Handy–Bessis bounds for the well 0.5 exp(4x) + 6 exp(3x) − 10 exp(2x) − 3 exp(−x) + 4 exp(−2x) + exp(−3x)

A particle on the whole line has H = ½p² + V, with V = 0.5 exp(4x) + 6 exp(3x) − 10 exp(2x) − 3 exp(−x) + 4 exp(−2x) + exp(−3x) and ħ = m = 1. Bound the lowest level, E₀.

Bounds, including derived ones, are rounded outwards (lower ones down, upper ones up). Widths and widening factors come from the printed numbers.

In z = eˣ the potential is 0.5z⁴ + 6z³ − 10z² − 3z⁻¹ + 4z⁻² + z⁻³, and a prime is d/dx = z d/dz. The lowest state has no node, so μₜ = ∫zᵗψ dx are the moments of a positive measure. For a test function h, (H − E)h = R with
  R = −0.5h″ + (0.5z⁴ + 6z³ − 10z² − 3z⁻¹ + 4z⁻² + z⁻³ − E)h.
At E = E₀, ∫Rψ dx = 0. Taking h = zᵗ for any integer t gives
  0.5μₜ₊₄ + 6μₜ₊₃ − 10μₜ₊₂ − [0.5t² + E]μₜ − 3μₜ₋₁ + 4μₜ₋₂ + μₜ₋₃ = 0
With μ₀ = 1, in terms of E, μ₁, μ₋₁, μ₂, μ₋₂, μ₃ and μ₋₃,
  μ₄ = 2E + 6μ₋₁ + 20μ₂ − 8μ₋₂ − 12μ₃ − 2μ₋₃
  μ₋₄ = 10μ₁ + 0.5μ₋₁ + Eμ₋₁ − 6μ₂ + 3μ₋₂ − 0.5μ₃ − 4μ₋₃
  μ₅ = 6 − 24E + μ₁ + 2Eμ₁ − 80μ₋₁ − 240μ₂ + 94μ₋₂ + 164μ₃ + 24μ₋₃
  μ₋₅ = 10 − 46μ₁ − 2μ₋₁ − 4Eμ₋₁ + 23.5μ₂ − 10μ₋₂ + Eμ₋₂ + 2μ₃ + 19μ₋₃

Their Hankel matrix must be positive, also when weighted by z. Where that fails, some h has R > 0, which the integral above forbids at E₀. At E = 0,
  h = 40z² − 220z + 405 − 267z⁻¹ + 60z⁻² + z⁻³
  h″ = 160z² − 220z − 267z⁻¹ + 240z⁻² + 9z⁻³
  R = 20z⁶ + 130z⁵ − 1517.5z⁴ + 4496.5z³ − 5702z² + 3020.5z + 226 − 1931.5z⁻¹ + 2081z⁻² − 847.5z⁻³ − 30z⁻⁴ + 64z⁻⁵ + z⁻⁶
R is positive for z > 0, with minimum 2.6 at z ≈ 1.17. As h > 0 too, the local energy E + R/h exceeds E, and E₀ > 0 (Barta).
At E = 4,
  h = 1000z³ − 9000z² + 30900z − 49864 + 38560z⁻¹ − 14100z⁻² + 2000z⁻³ + z⁻⁴
  h″ = 9000z³ − 36000z² + 30900z + 38560z⁻¹ − 56400z⁻² + 18000z⁻³ + 16z⁻⁴
  R = 500z⁷ + 1500z⁶ − 48550z⁵ + 250468z⁴ − 597404z³ + 773950z² − 577250z + 224756.5 + 70678z⁻¹ − 199646z⁻² + 129676z⁻³ − 23852z⁻⁴ − 6103z⁻⁵ + 2004z⁻⁶ + z⁻⁷
R is positive for z > 0, with minimum 42 at z ≈ 0.772. Here h changes sign at z ≈ 0.611 and 2.18. Kept only where h < 0, so that hR < 0, the test function is a trial state of energy below E, so E₀ < 4.
The table has the best bounds found as more moments are used, each with an exactly checked h. Diagonalization guides the search for E. The interval's width is relative to the first excitation energy, E₁ − E₀ ≈ 8.36.

moments | matrix size | E₀ | width | seconds
z⁻⁴ to z⁴ | 5 | ≥ −2.2 | — | 0.03
z⁻⁵ to z⁵ | 6 | ≥ −2.0 | — | 0.04
z⁻⁶ to z⁶ | 7 | ≥ 0.4 | — | 0.05
z⁻⁷ to z⁷ | 8 | [0.9, 3.7] | 0.33 | 0.07
z⁻⁸ to z⁸ | 9 | [1.43, 2.40] | 0.12 | 0.08
z⁻¹⁰ to z¹⁰ | 11 | [1.81, 1.978] | 0.020 | 0.1
z⁻¹² to z¹² | 13 | [1.923, 1.9360] | 0.0016 | 0.2
z⁻¹⁴ to z¹⁴ | 15 | [1.93289, 1.9343] | 1.7×10⁻⁴ | 0.3
z⁻¹⁶ to z¹⁶ | 17 | [1.933295, 1.93346] | 2.0×10⁻⁵ | 0.4

With moments from z⁻¹⁰ to z¹⁰: leaving out the matrix weighted by z widens the interval to [0.5, 2.7], by a factor of 13.

Let E* be the lowest level for V = 0.5 exp(4x) + 3 exp(3x) − 10 exp(2x) − 3 exp(−x) + 4 exp(−2x) + exp(−3x). With test functions h,
  R = −0.5h″ + (0.5z⁴ + 3z³ − 10z² − 3z⁻¹ + 4z⁻² + z⁻³ − E)h
  0.5μₜ₊₄ + 3μₜ₊₃ − 10μₜ₊₂ − [0.5t² + E]μₜ − 3μₜ₋₁ + 4μₜ₋₂ + μₜ₋₃ = 0
  μ₄ = 2E + 6μ₋₁ + 20μ₂ − 8μ₋₂ − 6μ₃ − 2μ₋₃
  μ₋₄ = 10μ₁ + 0.5μ₋₁ + Eμ₋₁ − 3μ₂ + 3μ₋₂ − 0.5μ₃ − 4μ₋₃
  μ₅ = 6 − 12E + μ₁ + 2Eμ₁ − 44μ₋₁ − 120μ₂ + 46μ₋₂ + 56μ₃ + 12μ₋₃
At E = −8,
  h = 40z² − 300z + 741 − 650z⁻¹ + 200z⁻² + z⁻³
  h″ = 160z² − 300z − 650z⁻¹ + 800z⁻² + 9z⁻³
  R = 20z⁶ − 30z⁵ − 929.5z⁴ + 4898z³ − 9020z² + 4730.5z + 4991 − 8268z⁻¹ + 5814z⁻² − 2455.5z⁻³ + 147z⁻⁴ + 204z⁻⁵ + z⁻⁶
R is positive for z > 0, with minimum 2.9 at z ≈ 1.69. Also h > 0, so E* > −8.
At E = −1,
  h = 20z³ − 270z² + 1330z − 2870 + 2750z⁻¹ − 1200z⁻² + 200z⁻³ + z⁻⁴
  h″ = 180z³ − 1080z² + 1330z + 2750z⁻¹ − 4800z⁻² + 1800z⁻³ + 16z⁻⁴
  R = 10z⁷ − 75z⁶ − 345z⁵ + 5255z⁴ − 20605z³ + 36560z² − 29445z + 4680.5 + 13038z⁻¹ − 17210z⁻² + 11030z⁻³ − 2657z⁻⁴ − 403z⁻⁵ + 204z⁻⁶ + z⁻⁷
R is positive for z > 0, with minimum 2.5 at z ≈ 0.863. Here h changes sign at z ≈ 0.715 and 2.48, so E* < −1.
Moments from z⁻¹⁶ to z¹⁶ put E* in [−5.7612, −5.76033], and E* − E₀ in [−7.69466, −7.69362].